He⁺ in a spherical cavity with a screening cloud and a Robin wall: local-energy bounds

In atomic units, H = −½∇² − 2/r + 0.375 − 0.0078125r² acts in the 3D continuum region r < 4, with ∂ψ/∂r = −0.25ψ at r = 4. The terms after the first two are the potential of a uniform cloud of charge −1 that fills the ball. Bound E, the lowest level with ℓ = 1, from both sides. Levels are counted within that sector.

Bounds are rounded outwards (lower ones down, upper ones up). Gaps come from the printed numbers.

Put r = 4x and write the radial function as r f(x). On 0 < x < 1,
  Hf = [−x f″ − 4f′ − (16 − 12x + 4x³)f]/(32x).
The boundary condition is f′(1) = −2f(1). If f > 0 inside, E lies between the extremes of the local energy e = Hf/f (Barta). For e to stay finite, f needs f′(0) = −4f(0) (the cusp).

For f = a₀ + a₁x + a₂x² that means 4a₀ + a₁ = 0 and 2a₀ + 3a₁ + 4a₂ = 0, so f = 2 − 8x + 5x². It has a zero between 0 and 1/2, since f(1/2) = −3/4, and gives no bound.

Degree 5 allows:
  f = 20 − 80x + 156x² − 168x³ + 95x⁴ − 22x⁵,
  f′ = −80 + 312x − 504x² + 380x³ − 110x⁴,
  f″ = 312 − 1008x + 1140x² − 440x³,
  32x·Hf = −40x − 432x² + 1820x³ − 2336x⁴ + 868x⁵ + 408x⁶ − 380x⁷ + 88x⁸,
  e = (−10 − 108x + 455x² − 584x³ + 217x⁴ + 102x⁵ − 95x⁶ + 22x⁷)/(160 − 640x + 1248x² − 1344x³ + 760x⁴ − 176x⁵).
Expand both polynomials in x^j(1 − x)^(7 − j):
j | numerator | denominator | ratio
0 | −10 | 160 | −0.063
1 | −178 | 480 | −0.371
2 | −403 | 768 | −0.525
3 | −279 | 896 | −0.311
4 | −79 | 664 | −0.119
5 | −31 | 280 | −0.111
6 | −19 | 72 | −0.264
7 | −1 | 8 | −0.125
The denominators are positive, so f has no other zero and e is a weighted mean of the ratios. Rows 2 and 0, rounded outwards, prove −0.525 ≤ E ≤ −0.062. Subdivision sharpens that to −0.327 ≤ E ≤ −0.062, with e least near x = 0.39.

Degree 6 does better:
  f = 25 − 100x + 204x² − 258x³ + 204x⁴ − 92x⁵ + 18x⁶,
  f′ = −100 + 408x − 774x² + 816x³ − 460x⁴ + 108x⁵,
  f″ = 408 − 1548x + 2448x² − 1840x³ + 540x⁴,
  32x·Hf = −140x + 180x² + 764x³ − 2280x⁴ + 2132x⁵ − 360x⁶ − 600x⁷ + 368x⁸ − 72x⁹,
  e = (−35 + 45x + 191x² − 570x³ + 533x⁴ − 90x⁵ − 150x⁶ + 92x⁷ − 18x⁸)/(200 − 800x + 1632x² − 2064x³ + 1632x⁴ − 736x⁵ + 144x⁶).
Expand both polynomials in x^j(1 − x)^(8 − j):
j | numerator | denominator | ratio
0 | −35 | 200 | −0.175
1 | −235 | 800 | −0.294
2 | −474 | 1632 | −0.290
3 | −439 | 2128 | −0.206
4 | −327 | 1792 | −0.182
5 | −223 | 992 | −0.225
6 | −92 | 368 | −0.250
7 | −15 | 80 | −0.188
8 | −2 | 8 | −0.250
Rows 1 and 0 prove −0.294 ≤ E ≤ −0.175. Subdivision sharpens that to −0.251 ≤ E ≤ −0.175, with e least near x = 0.30.

The next level in the sector is Δ ≈ 0.594 higher. Polynomials fitted to flatten e about a numerical solution's energy, checked exactly, give:
degree | lower | upper | gap/Δ | seconds
4 | −0.55 | 0.08 | 1.1 | 0.008
6 | −0.245 | −0.212 | 0.056 | 0.01
8 | −0.22911 | −0.22848 | 0.0011 | 0.01
10 | −0.2288017 | −0.2287966 | 8.6e-6 | 0.02
13 | −0.2287991401 | −0.2287991357 | 7.4e-9 | 0.03

At E ≈ −0.2288 the eigenfunction's series begins 1 − 4x + 8.33x² − 11.7x³ + 12.3x⁴ − 10.2x⁵, and f/25 begins 1 − 4x + 8.16x² − 10.3x³ + 8.16x⁴ − 3.68x⁵. The printed f of degree 6 has ⟨r⟩ ≈ 2.577, against 2.559 for the eigenfunction (both uncertified). Its bounds are 0.13 Δ apart, while its mean energy is only 1.5e-4 Δ above E (from unrounded values).

Local-energy bounds on the same level with ∂ψ/∂r = −σψ at r = 4:
σ | lower | upper
0 | −0.28411 | −0.28410
0.2 | −0.23786 | −0.23785
2 | −0.12241 | −0.12240
∞ (ψ = 0) | −0.07533 | −0.07532